Raising a lower bound a few Pauli strings at a time: the out-of-plane π and unpaired electrons of the radical [C]#CN with its C2–N bond stretched to 2.65 Å

The radical C₂H₂N (SMILES [C]#CN, with its heavy atoms numbered from the left), with its C2–N bond stretched from 1.33 to 2.65 Å. Its heavy atoms lie in the xy plane. Bond lengths in Å: C1–C2 1.24. We keep 3 electrons in 3 localized ROHF/def2-SVP orbitals of the doublet, and freeze the other 18. Filled in the mean field: 1 = πz(C1–C2). Half filled: 2 = π(C1–C2). Empty: 3 = πz*(C1–C2).

Let a_p and b_p remove an up and a down electron from orbital p, and E_pq = a_p†a_q + b_p†b_q. Then H = Σ h_pq E_pq + ½ Σ (pq|rs) (E_pq E_rs − δ_qr E_ps) is defined by these rounded integrals, with h_pq = h_qp and (pq|rs) = (qp|rs) = (rs|pq). Any others are set to zero. That can drop small repulsion integrals. With that and the rounding, this H is only a model of the active space. Energies are in millihartree.
h11 = −1329, h22 = −1336, h33 = −968, h13 = 40
(11|11) = 484, (11|22) = 446, (11|33) = 481, (22|22) = 493, (22|33) = 447, (33|33) = 514
(12|12) = 20, (13|13) = 134, (23|23) = 15
(11|13) = −15, (22|13) = −28, (33|13) = 16
(12|23) = −4

Number the spin orbitals so that c_p = a_p and c_(p+3) = b_p. The Jordan–Wigner transformation gives each a qubit, with c_j = Z_1⋯Z_(j−1)(X_j + iY_j)/2, so that its occupation is (1 − Z_j)/2. Then H is this sum:
−1970.75 + 118.5 Z1 + 107 Z2 − 71.25 Z3 + 118.5 Z4 + 107 Z5 − 71.25 Z6 + 106.5 Z1Z2 + 86.75 Z1Z3 + 121 Z1Z4 + 111.5 Z1Z5 + 120.25 Z1Z6 + 6 Y1Y3 + 6 X1X3 + 108 Z2Z3 + 111.5 Z2Z4 + 123.25 Z2Z5 + 111.75 Z2Z6 + 120.25 Z3Z4 + 111.75 Z3Z5 + 128.5 Z3Z6 + 106.5 Z4Z5 + 86.75 Z4Z6 + 6 Y4Y6 + 6 X4X6 + 108 Z5Z6 + 7.25 Y1Z2Y3 + 7.25 X1Z2X3 + 7.25 Y4Z5Y6 + 7.25 X4Z5X6 + 3.75 Z1Y4Z5Y6 + 3.75 Z1X4Z5X6 + 5 Y1Y2Y4Y5 + 5 Y1Y2X4X5 − Y1Y2Y5Y6 − Y1Y2X5X6 + 3.75 Y1Z2Y3Z4 + 7 Y1Z2Y3Z5 − 4 Y1Z2Y3Z6 + 5 X1X2Y4Y5 + 5 X1X2X4X5 − X1X2Y5Y6 − X1X2X5X6 + 3.75 X1Z2X3Z4 + 7 X1Z2X3Z5 − 4 X1Z2X3Z6 + 7 Z2Y4Z5Y6 + 7 Z2X4Z5X6 − Y2Y3Y4Y5 − Y2Y3X4X5 + 3.75 Y2Y3Y5Y6 + 3.75 Y2Y3X5X6 − X2X3Y4Y5 − X2X3X4X5 + 3.75 X2X3Y5Y6 + 3.75 X2X3X5X6 − 4 Z3Y4Z5Y6 − 4 Z3X4Z5X6 + 33.5 Y1Z2Y3Y4Z5Y6 + 33.5 Y1Z2Y3X4Z5X6 + 33.5 X1Z2X3Y4Z5Y6 + 33.5 X1Z2X3X4Z5X6

E₀ is the lowest energy of this finite-basis H for N↑ = 2 up and N↓ = 1 down electrons. ⟨H⟩ is linear in the moments, the expectation values of Pauli strings. As H is real, we can take the state to be real. Then strings with an odd number of Y's have moment zero, and so do those that change N↑ by an odd number. Minimizing ⟨H⟩ over all values of the moments that meet a chosen set of necessary conditions is a semidefinite program, and gives a lower bound (the moment or sum-of-squares hierarchy, or bootstrap).

The conditions that we impose are:
- Box bounds: every moment is within ±1.
- The square O†O has ⟨O†O⟩ ≥ 0 for every real combination O of the operators in a chosen basis, so that their moment matrix ⟨A†B⟩ is positive semidefinite. The basis can hold 1 and any string that is quadratic in the fermions: a single Z, or X or Y on each of two qubits with Z's between them, times i if it has one Y. The matrix has two blocks: mixed, for those that change N↑ by one, and same-spin, for the others. A moment enters the program when it first appears in H or in a condition, so a larger basis can bring new unknowns. So we test a candidate on the known part of its matrix, leaving out the operators whose products with it are new moments.
- Sum rules: ⟨(2N↑ − 4)P⟩ = ⟨(2N↓ − 2)P⟩ = 0 for every operator P that the basis can hold, where 2N↑ = 3 − Z1 − Z2 − Z3 and 2N↓ = 3 − Z4 − Z5 − Z6.

This H is small enough to diagonalize, so we do that first. To make a trial state, we take the main kets of the exact lowest state, and optimize and round their amplitudes. This trial state, which we don't normalize, gives an upper bound. Its kets give the qubits in order, with Z = 1 on 0 and Z = −1 on 1.
ψ = 200|110100⟩ + 34|011001⟩ + 4|110001⟩ + 3|101010⟩
Its energy is U ≈ −2661.210, and its correlation energy, counted from its first ket, is 23. By the gap we mean U minus the lower bound, and by a gain or loss a rise or fall of the lower bound. We also use E₀ to judge our progress and decide when to stop.

We start with these operators in the basis:
Block same-spin: 1
The bound is then −2942.5.

At each step we look for single operators or small groups that would rule out the current minimizer, and shortlist them, mainly by cheap estimates that use ψ. We try each candidate by solving again, and keep the one that raises the bound most per operator. Those that we show or work through are picked afterwards: the winner, and a sample that favours large gains and violations. Choices are made before rounding, and ties or very near ties are broken arbitrarily. Gains, losses and computed bounds follow from the rounded gaps, so a very small gain or loss shows as zero. Moments, matrix entries, weights and other diagnostics are each rounded from unrounded values, so they can disagree in the last digits, or show as zero when small. Numbers are computed in floating point unless they are called proved. Proved bounds are rounded outwards, and the windows between them come from the printed numbers, as do percentages. By the minimizer we mean the optimal moments, taken near their analytic centre if they aren't unique.

The dual solution is a certificate: it writes ⟨H⟩ as the bound plus nonnegative terms, such as weighted squares. A term's slack is its value in ψ, so the slacks add up to the gap and show where the bound, or ψ, falls short. In a tight certificate, an operator's square can therefore have a large weight only if the operator nearly annihilates ψ. A certificate's split into squares isn't unique, so squares that we quote in different places can come from different splits. In tables, O combines the new operators, and perhaps some already in the basis, so that its square has a negative average at the minimizer.

Step 1. The gap is 281.3. We try 24 candidates, and show 9.
Terms with most slack, taking at most one from each block: 34(1 + ⟨Y1Z2Y3Y4Z5Y6⟩) has 22; 34(1 + ⟨Y1Z2Y3X4Z5X6⟩) has 22.
The off-diagonal moments that lower the minimizer's energy most, relative to ψ, are ⟨Y1Z2Y3Y4Z5Y6⟩ = −1 (−0.33 in ψ; coefficient 33.5 in ⟨H⟩, counting every term with this moment), ⟨Y1Z2Y3X4Z5X6⟩ = −1 (−0.33 in ψ; coefficient 33.5 in ⟨H⟩) and ⟨X1Z2X3Y4Z5Y6⟩ = −1 (−0.33 in ψ; coefficient 33.5 in ⟨H⟩).
add | O | ⟨O†O⟩ | in ψ | gain
Y1Z2Y3, iY4Z5X6, Y4Z5Y6 | Y4Z5Y6 + 0.9 Y1Z2Y3 − 0.5 iY4Z5X6 + 0.9 | −3.3 | 1.4 | 52.0
Y1Z2Y3, Y4Z5Y6, X4Z5X6 | Y1Z2Y3 + Y4Z5Y6 + X4Z5X6 + 1 | −8.0 | 4.8 | 56.5
Y1Z2Y3, X4Z5X6, Z5 | Y1Z2Y3 + X4Z5X6 + Z5 + 1 | −8.0 | 5.5 | 32.0
Y1Z2Y3, X4Z5X6, Z6 | Y1Z2Y3 + 0.8 X4Z5X6 − 0.8 Z6 + 1 | −5.1 | 1.3 | 36.6
X1Z2X3, X4Z5X6, Z6 | X1Z2X3 + 0.8 X4Z5X6 − 0.8 Z6 + 1 | −5.1 | 1.3 | 36.6
Z3, Y4Z5Y6, X4Z5X6 | Z3 − Y4Z5Y6 − X4Z5X6 − 1 | −8.0 | 4.1 | 34.5
Z3, Y4Z5Y6, Z5 | Z3 − Y4Z5Y6 − Z5 − 1 | −8.0 | 2.3 | 49.6
Z3, X4Z5X6, Z5 | Z3 − X4Z5X6 − Z5 − 1 | −8.0 | 2.3 | 49.6
Y3Z4Z5Y6, X3Z4Z5X6, iX3Z4Z5Y6 | Y3Z4Z5Y6 − X3Z4Z5X6 − iX3Z4Z5Y6 | −3.0 | 1.2 | 16.0
We keep Y1Z2Y3, Y4Z5Y6 and X4Z5X6. The new certificate has Y1Z2Y3 in the square of Y1Z2Y3 + 0.62 Y4Z5Y6 + 0.62 X4Z5X6 + 0.24, with weight 26, and its cross terms with Y1Z2Y3 supply 33 of the coefficient 33.5 of ⟨Y1Z2Y3Y4Z5Y6⟩ in ⟨H⟩.

Step 2. The gap is 224.8. We try 23 candidates, and show 8.
The minimizer has ⟨Y4Z5Y6⟩ = −1 (0.04 in ψ; coefficient 7.25 in ⟨H⟩) and ⟨Z4⟩ = −1. For O = Y4Z5Y6 + 0.7 iX4Z5Y6 + 0.7,
⟨O†O⟩ = 1.98 + 1.4⟨Z4⟩ + 1.4⟨Y4Z5Y6⟩ = 1.98 − 1.40 − 1.40 = −0.82, against 0.71 in ψ.
Adding iX4Z5Y6 would constrain ⟨Z6⟩, whose box-bound term has slack 5. It gains 17.9.
Other candidates:
add | O | ⟨O†O⟩ | in ψ | gain
iY1Z2X3 | Y1Z2Y3 − 0.7 iY1Z2X3 − 0.7 | −0.82 | 0.67 | 36.7
X1Z2X3, Z2, Z5 | X1Z2X3 + Z2 + Y4Z5Y6 + Z5 | −8.0 | 1.3 | 18.0
iX1Z2Y3 | Y1Z2Y3 + 0.7 iX1Z2Y3 − 0.7 | −0.82 | 0.67 | 36.8
Z2 | Z2 + Y4Z5Y6 + 1 | −3.0 | 1.0 | 13.0
Z2, Z3, Z5 | Y4Z5Y6 + Z5 + 0.9 Y1Z2Y3 + 0.8 Z2 − 0.4 Z3 | −7.6 | 1.2 | 34.2
Z5 | Y1Z2Y3 + Z5 − 1 | −3.0 | 1.0 | 6.5
Y3Z4Z5Y6, X3Z4Z5X6, iX3Z4Z5Y6 | Y3Z4Z5Y6 − X3Z4Z5X6 − iX3Z4Z5Y6 | −3.0 | 1.2 | 16.0
We keep iX1Z2Y3. To see why iX1Z2Y3 and Y1Z2Y3 go together, note that iX1Z2Y3|110100⟩ = −Y1Z2Y3|110100⟩. So this ket of ψ is annihilated by iX1Z2Y3 + Y1Z2Y3. Its square averages to 0.11 in ψ, against 1.0 for iX1Z2Y3 alone. The new certificate has iX1Z2Y3 in the square of Y1Z2Y3 + iX1Z2Y3 + 0.18 Y4Z5Y6 + 0.18 X4Z5X6 + …, with weight 96.

Step 3. The gap is 188.0. We try 23 candidates, and show 8.
Terms with most slack: the square of Y4Z5Y6 + X4Z5X6 + 0.27 Y1Z2Y3 + 0.61 + … with weight 6.8 has 28; 34(1 + ⟨X1Z2X3Y4Z5Y6⟩) has 22; 34(1 + ⟨X1Z2X3X4Z5X6⟩) has 22.
Off the diagonal, the energy is lowered most by ⟨X1Z2X3Y4Z5Y6⟩ = −1 (−0.33 in ψ; coefficient 33.5 in ⟨H⟩), ⟨X1Z2X3X4Z5X6⟩ = −1 (−0.33 in ψ; coefficient 33.5 in ⟨H⟩), ⟨Y1Z2Y3Z5⟩ = −1 (−0.01 in ψ; coefficient 7 in ⟨H⟩) and ⟨X1Z2X3Z5⟩ = −1 (−0.01 in ψ; coefficient 7 in ⟨H⟩).
The minimizer has ⟨Z4⟩ = 0.80 (−0.94 in ψ), ⟨Z6⟩ = 1, ⟨Y4Z5Y6⟩ = −0.31 and ⟨X4Z5X6⟩ = −0.31. For O = iY4Z5X6 − Y4Z5Y6 + 0.7 Z4 − 0.7,
⟨O†O⟩ = 2.98 − 2⟨Z6⟩ + 1.4⟨X4Z5X6⟩ + 1.4⟨Y4Z5Y6⟩ − 0.98⟨Z4⟩ = 2.98 − 2.00 − 0.43 − 0.43 − 0.78 = −0.66, against 2.1 in ψ.
Adding Z4 and iY4Z5X6 would bring in the new moment ⟨X1Z2Y3Y4Z5X6⟩, and constrain ⟨Z6⟩, whose box-bound term has slack 5. They gain 2.4, and separately they gain 2.1 and 2.1.
Other candidates:
add | O | ⟨O†O⟩ | in ψ | gain
X1Z2X3 | X1Z2X3 + 0.9 Y4Z5Y6 + 0.9 X4Z5X6 | −2.3 | 3.1 | 50.5
X1Z2X3, Z2, Z6 | X1Z2X3 + Y4Z5Y6 + X4Z5X6 + 0.9 Z2 − 0.6 Z6 | −7.2 | 5.7 | 85.8
Z2 | Z2 + 0.9 Y4Z5Y6 + 0.9 X4Z5X6 | −2.3 | 4.1 | 8.1
Z3 | Z3 − 0.9 Y4Z5Y6 − 0.9 X4Z5X6 | −2.3 | 4.1 | 17.9
Z4 | Y4Z5Y6 + X4Z5X6 − 0.8 Z4 + 1.1 | −0.55 | 7.7 | 2.1
iY4Z5X6 | iY4Z5X6 − Y4Z5Y6 − 0.3 | −0.10 | 0.23 | 2.1
iY3Z4Z5X6, X3Z4Z5X6, iX3Z4Z5Y6 | iY3Z4Z5X6 + X3Z4Z5X6 + iX3Z4Z5Y6 | −3.0 | 1.2 | 16.0
We keep X1Z2X3. Note that X1Z2X3|110100⟩ = −iX1Z2Y3|110100⟩. So this ket of ψ is annihilated by X1Z2X3 + iX1Z2Y3. Its square averages to 0.11 in ψ, against 1.0 for X1Z2X3 alone. The new certificate has X1Z2X3 in the square of X1Z2X3 + 0.99 iX1Z2Y3 + 0.37 Y4Z5Y6 + 0.37 X4Z5X6 + …, with weight 45, and its cross terms with X1Z2X3 supply all of the coefficient 33.5 of ⟨X1Z2X3X4Z5X6⟩ in ⟨H⟩.

Step 4. The gap is 137.5. We try 22 candidates, and show 11.
Terms with most slack: 7.8(1 + ⟨Z3Z6⟩) has 16; the square of iX1Z2Y3 + 0.66 X1Z2X3 + 0.53 Y1Z2Y3 + 0.42 Y4Z5Y6 + … with weight 50 has 14.
(a) The minimizer has ⟨Z3Z6⟩ = −1 (1.00 in ψ), ⟨Y4Z5Y6⟩ = −1 (0.04 in ψ; coefficient 7.25 in ⟨H⟩), ⟨Z3Y4Z5Y6⟩ = 1 (0.04 in ψ; coefficient −4 in ⟨H⟩), ⟨Z3⟩ = 0.84 and ⟨Z6⟩ = 1. For O = Z3 − 0.8 Y4Z5Y6 + 0.8 Z6 − 1,
⟨O†O⟩ = 3.28 − 1.6⟨Z3Y4Z5Y6⟩ + 1.6⟨Z3Z6⟩ − 2⟨Z3⟩ + 1.6⟨Y4Z5Y6⟩ − 1.6⟨Z6⟩ = 3.28 − 1.60 − 1.60 − 1.68 − 1.60 − 1.60 = −4.80, against 1.5 in ψ.
Adding Z3 and Z6 would constrain ⟨Z3Z6⟩, ⟨Z3Y4Z5Y6⟩, ⟨Z3X4Z5X6⟩, ⟨Y1Z2Y3Z6⟩ and 2 more, whose box-bound terms have slack 16 + 8 + 8 + 8 + 13 = 53. They gain 58.3, and separately they gain 28.1 and 28.6.
(b) The minimizer has ⟨Y4Y6⟩ = −1 (0.04 in ψ; coefficient 6 in ⟨H⟩), ⟨Z2Y4Z5Y6⟩ = −1 (−0.04 in ψ; coefficient 7 in ⟨H⟩) and ⟨Z2Z5⟩ = −1. For O = Z2 + Y4Z5Y6 + Z5,
⟨O†O⟩ = 3 + 2⟨Z2Y4Z5Y6⟩ + 2⟨Z2Z5⟩ + 2⟨Y4Y6⟩ = 3.00 − 2.00 − 2.00 − 2.00 = −3.00, against 1.0 in ψ.
Adding Z2 and Z5 would constrain ⟨Y1Z2Y3Z5⟩, ⟨X1Z2X3Z5⟩, ⟨Z2Y4Z5Y6⟩, ⟨Z2X4Z5X6⟩ and 2 more, whose box-bound terms have slack 3 + 3 + 2 + 2 + 3 = 13. They gain 23.0, and separately they gain 13.0 and 10.0.
Gains from other candidates: Z1 and Z4 → 8.4; Z2 → 13.0; Z2, Z3 and Z5 → 32.2; Z3 → 28.1; Z3, Z4 and Z5 → 65.9; Z3, Z5 and Z6 → 65.9; Z5 → 10.0; iY3Z4Z5X6, X3Z4Z5X6 and iX3Z4Z5Y6 → 14.6; Y3Z4Z5Y6, X3Z4Z5X6 and iX3Z4Z5Y6 → 14.6.
We keep Z3 and Z6.

Step 5. The gap is 79.2. We try 23 candidates, and show 10.
Terms with most slack: the square of Z6 − 0.79 iX1Z2Y3 − 0.49 X1Z2X3 − 1.09 + … with weight 55 has 14; 5.0(1 + ⟨Y1Y2Y4Y5⟩) has 5; 5.0(1 + ⟨Y1Y2X4X5⟩) has 5.
Off the diagonal, the energy is lowered most by ⟨Y1Z2Y3Y4Z5Y6⟩ = −0.59 (−0.33 in ψ; coefficient 33.5 in ⟨H⟩), ⟨Y1Z2Y3X4Z5X6⟩ = −0.59 (−0.33 in ψ; coefficient 33.5 in ⟨H⟩) and ⟨X1Z2X3Y4Z5Y6⟩ = −0.59 (−0.33 in ψ; coefficient 33.5 in ⟨H⟩).
The minimizer has ⟨Z3Z4⟩ = 1.00 (−1.00 in ψ), ⟨Z3Z5⟩ = −0.99 (0.94 in ψ), ⟨Z2Z3⟩ = −0.80, ⟨Z2Z4⟩ = 1.00, ⟨Z2Z5⟩ = −1 and ⟨Z4Z5⟩ = −1.00. For O = Z2 + Z3 − 0.6 Z4 + 0.6 Z5,
⟨O†O⟩ = 2.72 + 2⟨Z2Z3⟩ − 1.2⟨Z2Z4⟩ + 1.2⟨Z2Z5⟩ − 1.2⟨Z3Z4⟩ + 1.2⟨Z3Z5⟩ − 0.72⟨Z4Z5⟩ = 2.72 (diagonal) − 5.67 (cross terms) = −2.95, against 1.5 in ψ.
Adding Z2, Z4 and Z5 would constrain ⟨Z2Y4Z5Y6⟩, ⟨Z2X4Z5X6⟩, ⟨Y1Z2Y3Z5⟩, ⟨X1Z2X3Z5⟩ and 2 more, whose box-bound terms have slack 3 + 3 + 3 + 3 + 1 = 13. They gain 14.5, and separately they gain 6.4, 7.6 and 7.6.
Other candidates:
add | O | ⟨O†O⟩ | in ψ | gain
Z1, Z2, iY4Z5X6 | Y4Z5Y6 − 0.8 Z1 + 0.8 Z2 − 0.5 iY4Z5X6 | −2.6 | 0.38 | 12.6
Y1Y2, X1X2, Y4Y5 | Y4Y5 + 0.9 Y1Y2 + 0.9 X1X2 | −2.3 | 1.1 | 6.8
Z2 | Z2 + 0.7 Y4Z5Y6 + 0.7 Z6 | −0.82 | 0.61 | 6.4
X2X3, X5X6, iX5Y6 | X5X6 + 0.7 X2X3 + 0.7 iX5Y6 | −0.82 | 0.66 | 3.6
Z4 | Z4 − 0.9 Z3 + 0.9 | −2.3 | 1.2 | 7.6
iY4Z5X6 | Y4Z5Y6 − 0.9 iY4Z5X6 + 0.5 Y1Z2Y3 | −0.33 | 0.032 | 6.2
iX4Z5Y6 | Y4Z5Y6 + 0.9 iX4Z5Y6 + 0.5 Y1Z2Y3 | −0.33 | 0.033 | 6.2
Z5 | Z5 + 0.9 Z3 − 0.9 | −2.3 | 1.0 | 7.6
iY1Z2Z3Z4X5, X1Z2Z3Z4X5, iX1Z2Z3Z4Y5 | iX1Z2Z3Z4Y5 − 0.9 iY1Z2Z3Z4X5 + 0.9 X1Z2Z3Z4X5 | −2.3 | 1.0 | 1.6
We keep Z4. The new certificate has Z4 in the square of iX1Z2Y3 + 0.6 Y1Z2Y3 − 0.26 Z4 − 0.88 + …, with weight 11.

Step 6. The gap is 71.6. We try 22 candidates, and show 11.
(a) The minimizer has ⟨Z2Y4Z5Y6⟩ = −1 (−0.04 in ψ; coefficient 7 in ⟨H⟩), ⟨Z1Y4Z5Y6⟩ = 0.88 (−0.04 in ψ; coefficient 3.75 in ⟨H⟩), ⟨Z6⟩ = 1.00 and ⟨Z1Z2⟩ = 0.83. For O = Y4Z5Y6 − 0.8 Z1 + 0.8 Z2 − 0.5 iY4Z5X6,
⟨O†O⟩ = 2.53 − 1.6⟨Z1Y4Z5Y6⟩ + 1.6⟨Z2Y4Z5Y6⟩ − ⟨Z6⟩ − 1.28⟨Z1Z2⟩ = 2.53 − 1.41 − 1.60 − 1.00 − 1.06 = −2.54, against 0.38 in ψ.
Adding Z1, Z2 and iY4Z5X6 would bring in the new moment ⟨X1Z2Y3Y4Z5X6⟩, and constrain ⟨Z2Y4Z5Y6⟩ and ⟨Z2X4Z5X6⟩, whose box-bound terms have slack 3 + 3 = 6. They gain 26.5, and separately they gain 6.9, 6.9 and 6.1.
(b) The minimizer has ⟨Z2Z4⟩ = 1. For O = Z2 − 0.7 Z4 + 0.7 Y4Z5Y6,
⟨O†O⟩ = 1.98 − 1.4⟨Z2Z4⟩ + 1.4⟨Z2Y4Z5Y6⟩ = 1.98 − 1.40 − 1.40 = −0.82, against 0.61 in ψ.
Adding Z2 would constrain ⟨Z2Y4Z5Y6⟩ and ⟨Z2X4Z5X6⟩, whose box-bound terms have slack 3 + 3 = 6. It gains 6.9.
Gains from other candidates: Z1 → 6.9; Z1, Z2 and iX4Z5Y6 → 26.5; Y1Y2, X1X2 and X4X5 → 7.0; Y1Y2, X1X2 and Y5Y6 → 1.4; Y1Y2, Y5Y6 and X5X6 → 1.0; X1X2, iX1Y2 and X4X5 → 4.9; iX4Z5Y6 → 6.1; iY1Z2Z3X4, Y2Z3Z4Y5 and iX2Z3Z4Y5 → 4.9; Y1Z2Z3Z4Y5, iY2Z3X4 and X2Z3X4 → 4.9.
We keep Z1, Z2 and iY4Z5X6. Note that Z1|110100⟩ = −Z3|110100⟩. So this ket of ψ is annihilated by Z1 + Z3. Its square averages to 0.001 in ψ, against 1.0 for Z1 alone. The new certificate has Z1 in the square of Z1 + 0.96 Z3 + 0.17 Z4 + 0.16 Z6 + …, with weight 64.

Step 7. The gap is 45.1. We try 22 candidates, and show 7.
Terms with most slack: 5.0(1 + ⟨Y1Y2Y4Y5⟩) has 5; 5.0(1 + ⟨Y1Y2X4X5⟩) has 5.
(a) The minimizer has ⟨Y2Y3X5X6⟩ = −1 (0.00 in ψ; coefficient 3.75 in ⟨H⟩), ⟨X1X2Y4Y5⟩ = −1 (0.00 in ψ; coefficient 5 in ⟨H⟩) and ⟨X1Z2Y3Y4Z5X6⟩ = −0.35. For O = Y2Z3Z4Y5 − 0.8 X1Z2Z3X4 − 0.8 X3Z4Z5X6,
⟨O†O⟩ = 2.28 + 1.6⟨X1X2Y4Y5⟩ + 1.6⟨Y2Y3X5X6⟩ + 1.28⟨X1Z2Y3Y4Z5X6⟩ = 2.28 − 1.60 − 1.60 − 0.45 = −1.37, against 1.9 in ψ.
Adding X1Z2Z3X4, Y2Z3Z4Y5 and X3Z4Z5X6 would constrain ⟨X1X2Y4Y5⟩ and ⟨Y2Y3X5X6⟩, whose box-bound terms have slack 5.0 + 3.8 = 8.8. They gain 3.6.
(b) The minimizer has ⟨Y1Y2Y4Y5⟩ = −1 (0.00 in ψ; coefficient 5 in ⟨H⟩) and ⟨Z1Z2⟩ = 0.93. For O = Y1Y2 + X1X2 + Y4Y5,
⟨O†O⟩ = 3 − 2⟨Z1Z2⟩ + 2⟨Y1Y2Y4Y5⟩ + 2⟨X1X2Y4Y5⟩ = 3.00 − 1.86 − 2.00 − 2.00 = −2.86, against 1.1 in ψ.
Adding Y1Y2, X1X2 and Y4Y5 would bring in 6 new moments, and constrain ⟨Y1Y2Y4Y5⟩ and ⟨X1X2Y4Y5⟩, whose box-bound terms have slack 5.0 + 5.0 = 10.0. They gain 8.0, though none of them helps alone.
Gains from other candidates: iY1X2, X1X2 and X4X5 → 3.1; Y1Y2, X1X2 and X4X5 → 8.0; Y1Y2, X1X2 and X5X6 → 1.6; X1X2, iX1Y2 and Y4Y5 → 4.5; X1X2, Y5Y6 and X5X6 → 1.4.
We keep Y1Y2, X1X2 and Y4Y5. Note that Y1Y2|110100⟩ = −X1X2|110100⟩. So this ket of ψ is annihilated by Y1Y2 + X1X2. Its square averages to 0.11 in ψ, against 1.0 for Y1Y2 alone. The new certificate has Y1Y2 in the square of Y1Y2 + X1X2 + 0.4 Y4Y5, with weight 6.2, and its cross terms with Y1Y2 supply all of the coefficient 5 of ⟨Y1Y2Y4Y5⟩ in ⟨H⟩.

Step 8. The gap is 37.1. We try 23 candidates, and show 8.
(a) The minimizer has ⟨Y1Y2X4X5⟩ = −1 (0.00 in ψ; coefficient 5 in ⟨H⟩), ⟨X1X2X4X5⟩ = −1 (0.00 in ψ; coefficient 5 in ⟨H⟩) and ⟨Z1Z2⟩ = 0.92. For O = Y1Y2 + X1X2 + X4X5,
⟨O†O⟩ = 3 − 2⟨Z1Z2⟩ + 2⟨Y1Y2X4X5⟩ + 2⟨X1X2X4X5⟩ = 3.00 − 1.84 − 2.00 − 2.00 = −2.84, against 1.1 in ψ.
Adding X4X5 would bring in the new moments ⟨Y1Z2Y3X4X5⟩ and ⟨X1Z2X3X4X5⟩, and constrain ⟨Y1Y2X4X5⟩ and ⟨X1X2X4X5⟩, whose box-bound terms have slack 5.0 + 5.0 = 10.0. It gains 8.0.
(b) The minimizer has ⟨Y2Y3Y4Y5⟩ = 1 (0.03 in ψ; coefficient −1 in ⟨H⟩), ⟨Y1Y3⟩ = 0.02, ⟨Y1Y2Y4Y5⟩ = −0.20 and ⟨X1X2Y4Y5⟩ = −0.20. For O = Y4Y5 − 0.9 Y2Y3 + 0.8 Y1Y2 + 0.8 X1X2,
⟨O†O⟩ = 3.09 − 1.8⟨Y2Y3Y4Y5⟩ + 1.6⟨Y1Y2Y4Y5⟩ + 1.6⟨X1X2Y4Y5⟩ − 1.44⟨Y1Y3⟩ − 1.28⟨Z1Z2⟩ = 3.09 − 1.80 − 0.32 − 0.32 − 0.03 − 1.18 = −0.56, against 1.8 in ψ.
Adding Y2Y3 would bring in the new moments ⟨Y2Y3Y4Z5Y6⟩ and ⟨Y2Y3X4Z5X6⟩, and constrain ⟨Y2Y3Y4Y5⟩, whose box-bound term has slack 1.0. It gains 0.8.
Gains from other candidates: X2X3, X4X5 and X5X6 → 11.9; iY4X5 → 0.8; X4X5 and X5X6 → 10.0; Y5Y6 → 2.0; X5X6 → 2.0; iY1Z2Z3Z4X5, Y2Z3Y4 and iX2Z3Y4 → 4.4.
We keep X4X5.

Step 9. The gap is 29.05. We try 22 candidates, and show 8.
Terms with most slack: 3.8(1 + ⟨Y2Y3Y5Y6⟩) has 3.8; 3.8(1 + ⟨Y2Y3X5X6⟩) has 3.8.
(a) The minimizer has ⟨Y2Y3Y5Y6⟩ = −1 (0.00 in ψ; coefficient 3.75 in ⟨H⟩), ⟨Y2Y3X5X6⟩ = −1 (0.00 in ψ; coefficient 3.75 in ⟨H⟩), ⟨Y1Y2Y5Y6⟩ = 1 (0.00 in ψ; coefficient −1 in ⟨H⟩), ⟨Y1Y3⟩ = 0.02, ⟨Z5Z6⟩ = 0.75 and ⟨Y1Y2X5X6⟩ = 1. For O = Y5Y6 + X5X6 − 0.8 Y1Y2 + 0.8 Y2Y3,
⟨O†O⟩ = 3.28 − 2⟨Z5Z6⟩ − 1.6⟨Y1Y2Y5Y6⟩ + 1.6⟨Y2Y3Y5Y6⟩ − 1.6⟨Y1Y2X5X6⟩ + 1.6⟨Y2Y3X5X6⟩ − 1.28⟨Y1Y3⟩ = 3.28 (diagonal) − 7.93 (cross terms) = −4.65, against 1.4 in ψ.
Adding Y2Y3, Y5Y6 and X5X6 would bring in 6 new moments, and constrain ⟨Y2Y3Y5Y6⟩, ⟨Y2Y3X5X6⟩, ⟨Y1Y2Y5Y6⟩, ⟨Y1Y2X5X6⟩ and 4 more, whose box-bound terms have slack 3.8 + 3.8 + 1.0 + 1.0 + 3.9 = 13.5. They gain 10.18, and separately they gain 1.56, 1.99 and 1.99.
(b) The minimizer has ⟨X2X3X5X6⟩ = −1 (0.00 in ψ; coefficient 3.75 in ⟨H⟩) and ⟨Z2⟩ = −0.99. For O = iX2Z3Z4Y5 + 0.7 Y2Z3Z4Y5 + 0.7 iY3Z4Z5X6,
⟨O†O⟩ = 1.98 + 1.4⟨Z2⟩ + 1.4⟨X2X3X5X6⟩ = 1.98 − 1.39 − 1.40 = −0.81, against 0.58 in ψ.
Adding Y2Z3Z4Y5, iX2Z3Z4Y5 and iY3Z4Z5X6 would constrain ⟨X2X3X5X6⟩, whose box-bound term has slack 3.8. They gain 3.24.
Gains from other candidates: Y2Y3, X2X3 and X5X6 → 5.69; X2X3 → 1.56; X2X3, Y5Y6 and X5X6 → 10.18; iY4X5 → 1.17; Y5Y6 → 1.99; X5X6 → 1.99.
We keep Y2Y3, Y5Y6 and X5X6.

Step 10. The gap is 18.87. We try 22 candidates.
Terms with most slack: the square of Y1Y2 + X1X2 − 0.29 Y2Y3 + 0.26 Y4Y5 + … with weight 9.1 has 3.9; 3.8(1 + ⟨X2X3Y5Y6⟩) has 3.8; 3.8(1 + ⟨X2X3X5X6⟩) has 3.8.
Off the diagonal, the energy is lowered most by ⟨X2X3Y5Y6⟩ = −1 (0.00 in ψ; coefficient 3.75 in ⟨H⟩), ⟨X2X3X5X6⟩ = −1 (0.00 in ψ; coefficient 3.75 in ⟨H⟩), ⟨X1Z2X3X4Z5X6⟩ = −0.43 (−0.33 in ψ; coefficient 33.5 in ⟨H⟩) and ⟨Y1Z2Y3X4Z5X6⟩ = −0.40 (−0.33 in ψ; coefficient 33.5 in ⟨H⟩).
As a check, we then solve for each operator not yet in block same-spin, with these gains: iY1X2 → 0.06; iY1Z2X3 → 0.31; iX1Y2 → 0.06; iY2X3 → 2.05; X2X3 → 5.44; iX2Y3 → 2.95; iY4X5 → 0.62; iX4Y5 → 0.62; iX4Z5Y6 → 1.59; Z5 → 0.00; iY5X6 → 0.23; iX5Y6 → 0.23.
The best of these is also the best of our candidates. We keep X2X3.

Steps 11 to 14, showing only what we keep:
step | gap | add | O | ⟨O†O⟩ | in ψ | gain
11 | 13.43 | iY2X3 | X2X3 − 0.7 iY2X3 + 0.6 Y5Y6 + 0.6 X5X6 | −0.69 | 0.13 | 5.80
12 | 7.63 | iX4Z5Y6 | X4Z5X6 + 0.9 iX4Z5Y6 + 0.4 X1Z2X3 | −0.089 | 0.0083 | 1.32
13 | 6.31 | iY4X5 | Y4Y5 − 0.9 iY4X5 + 0.8 Y1Y2 + 0.8 X1X2 | −0.51 | 0.083 | 1.58
14 | 4.73 | iX2Y3 | Y2Y3 + 0.9 iX2Y3 + 0.4 Y5Y6 + 0.4 X5X6 | −0.12 | 0.030 | 0.65

Step 15. The gap is 4.08. We try 11 candidates, and show 6.
Off the diagonal, the energy is lowered most by ⟨Y1Y2X4X5⟩ = −0.15 (0.00 in ψ; coefficient 5 in ⟨H⟩), ⟨X1X2X4X5⟩ = −0.15 (0.00 in ψ; coefficient 5 in ⟨H⟩) and ⟨Y1Y2Y4Y5⟩ = −0.14 (0.00 in ψ; coefficient 5 in ⟨H⟩).
Gains from some candidates: iY1Z2X3 → 0.08; iX1Y2 → 0.01; iX4Y5 → 0.04; iY1Z2Z3Z4X5, Y2Z3Y4 and iX2Z3Y4 → 0.00; iX1Z2Z3Y4, iY2Z3Z4X5 and X2Z3Z4X5 → 0.00; X1Z2Z3Z4X5, Y2Z3Y4 and iX2Z3Y4 → 0.00.
A larger group can help where its members can't. So when progress is slow, we may also add many of a block's operators at once, and repeatedly drop those that the certificate needs least. Of the groups along the way that are small enough for one step (never over 14) and keep over 15% of the gain that the pruning starts with, we take the one that gains most per operator. Blocks that lack fewer than four operators are left out. A dash means that the operators added gain too little to be worth pruning, or that pruning left no such group.
block | missing operators | gain from all | group left by pruning | its gain | per operator
same-spin | 7 | 0.21 | iY1X2, iY1Z2X3, iX1Y2 | 0.17 | 0.057
mixed | 36 | 4.07 | Y1Z2Z3Z4Z5Y6, X1Z2Z3Z4Z5X6, iX1Z2Z3Z4Z5Y6, X3X4, iX3Y4 | 2.62 | 0.52
We keep Y1Z2Z3Z4Z5Y6, X1Z2Z3Z4Z5X6, iX1Z2Z3Z4Z5Y6, X3X4 and iX3Y4.

With 28 operators added, the bound is −2662.667 and the gap is 1.457. We stop here to keep the program small.

Gains from completing one block: same-spin → 0.303; mixed → 1.447.
Putting every allowed operator into the basis would leave a gap of 0.010.

For a proof in whole numbers, we take the conditions that we chose, and leave out operators or split blocks wherever that loses little. We then search for whole numbers near their sum-of-squares certificate for 40⟨H⟩, by lattice reduction and simulated annealing, having found nothing good enough for 20⟨H⟩. Each Gram matrix W below is given by its lower triangle. It is positive semidefinite, since in Gaussian elimination no pivot is negative, and a zero pivot has only zeros beside it, and so Σ W_AB ⟨A†B⟩ ≥ 0.

X4Z5X6: 2971
Y4Z5Y6: −1678 2911
iY4Z5X6: 1895 −2744 2644
iX4Z5Y6: 2751 −1830 1983 2593
Z1: −65 −65 −59 45 2491
Z3: −220 −220 93 −108 1747 1629
iX1Z2Y3: 986 679 −371 690 −778 −606 1480
Z6: 16 0 −58 71 1225 565 −461 834
X1Z2X3: 670 670 −451 460 −393 −371 1005 −220 795
Y1Z2Y3: 670 386 −189 479 −392 −343 938 −220 594 636
Z4: −30 −40 16 −9 422 402 −114 128 −65 −65 101
1: 45 64 −42 24 −122 −89 112 −68 77 65 −20 13
Pivots: 2971, 1963, 8.4, 0.72, 1191, 274, 2.1, 2.1, 6.1, 0.17, 0.07, 0.005

X2X3: 2319
Y2Y3: −1882 2273
iY2X3: −2292 1854 2267
iX2Y3: −1867 2247 1841 2224
Y1Y2: −47 −68 47 −52 325
X1X2: −47 −68 47 −52 325 325
iY4X5: 0 7 0 0 −146 −146 69
Y4Y5: −20 −20 20 −15 100 100 −45 31
X4X5: −20 −20 20 −15 100 100 −45 31 31
Y5Y6: 75 75 −76 72 −20 −20 1 −7 −7 28
X5X6: 75 75 −76 72 −20 −20 1 −7 −7 28 28
Pivots: 2319, 746, 1.6, 0.85, 57, 0, 0.86, 0.07, 0, 0.15, 0

iX1Z2Z3Z4Z5Y6: 3611
X1Z2Z3Z4Z5X6: 2032 1187
Y1Z2Z3Z4Z5Y6: 1579 845 734
iX3Y4: −690 −386 −304 132
X3X4: −655 −371 −284 125 119
Pivots: 3611, 44, 0, 0.03, 0.02

Sum rules: (2N↑ − 4)(4654 − 4594 Z1 − 1388 iY1Z2X3 − 376 Y1Z2Y3 − 334 X1Z2X3 − 316 Z2 + 3450 Z3 − 4006 Z4 − 280 Y4Z5Y6 − 280 X4Z5X6 − 4470 Z5 − 4010 Z6) + (2N↓ − 2)(−6303 + 10 Z1 − 280 Y1Z2Y3 − 280 X1Z2X3 − 460 Z2 + 2081 Z4 − 254 Y4Z5Y6 − 254 X4Z5X6 − 6403 Z5 + 2027 Z6)
Subtract the averages of all these from 40⟨H⟩. For example, these coefficients of 40⟨H⟩ split as follows:
⟨Y4Z5Y6⟩: 290 = 264 (same-spin) + 26 (sum rules)
⟨X4Z5X6⟩: 290 = 264 (same-spin) + 26 (sum rules)
⟨Y1Z2Y3Y4Z5Y6⟩: 1340 = 772 (same-spin) + 568 (mixed)
⟨Y1Z2Y3X4Z5X6⟩: 1340 = 1340 (same-spin)
⟨X1Z2X3Y4Z5Y6⟩: 1340 = 1340 (same-spin)
⟨X1Z2X3X4Z5X6⟩: 1340 = 1340 (same-spin)
⟨Z2Y4Z5Y6⟩: 280 = 280 (sum rules)
⟨Z2X4Z5X6⟩: 280 = 280 (sum rules)
⟨Y4Y6⟩: 240 = −14 (same-spin) + 254 (sum rules)
The remainder is −106429 + 20⟨Z1Z3⟩ + 50⟨Z1Z6⟩ + 8⟨Z2Z3⟩ − 6⟨Z2Z4⟩, which by the box bounds is at least −106513.
So E₀ ≥ −106513/40. The computed bound was −2662.667, so this shorter proof gives up 0.158.

With the trial state, we have proved −2662.825 ≤ E₀ ≤ −2661.209, a window of 1.616, or 7.0% of ψ's correlation energy. Our earlier diagonalization gave E₀ ≈ −2661.220, so the lower bound is off by 1.605 and the upper by 0.011.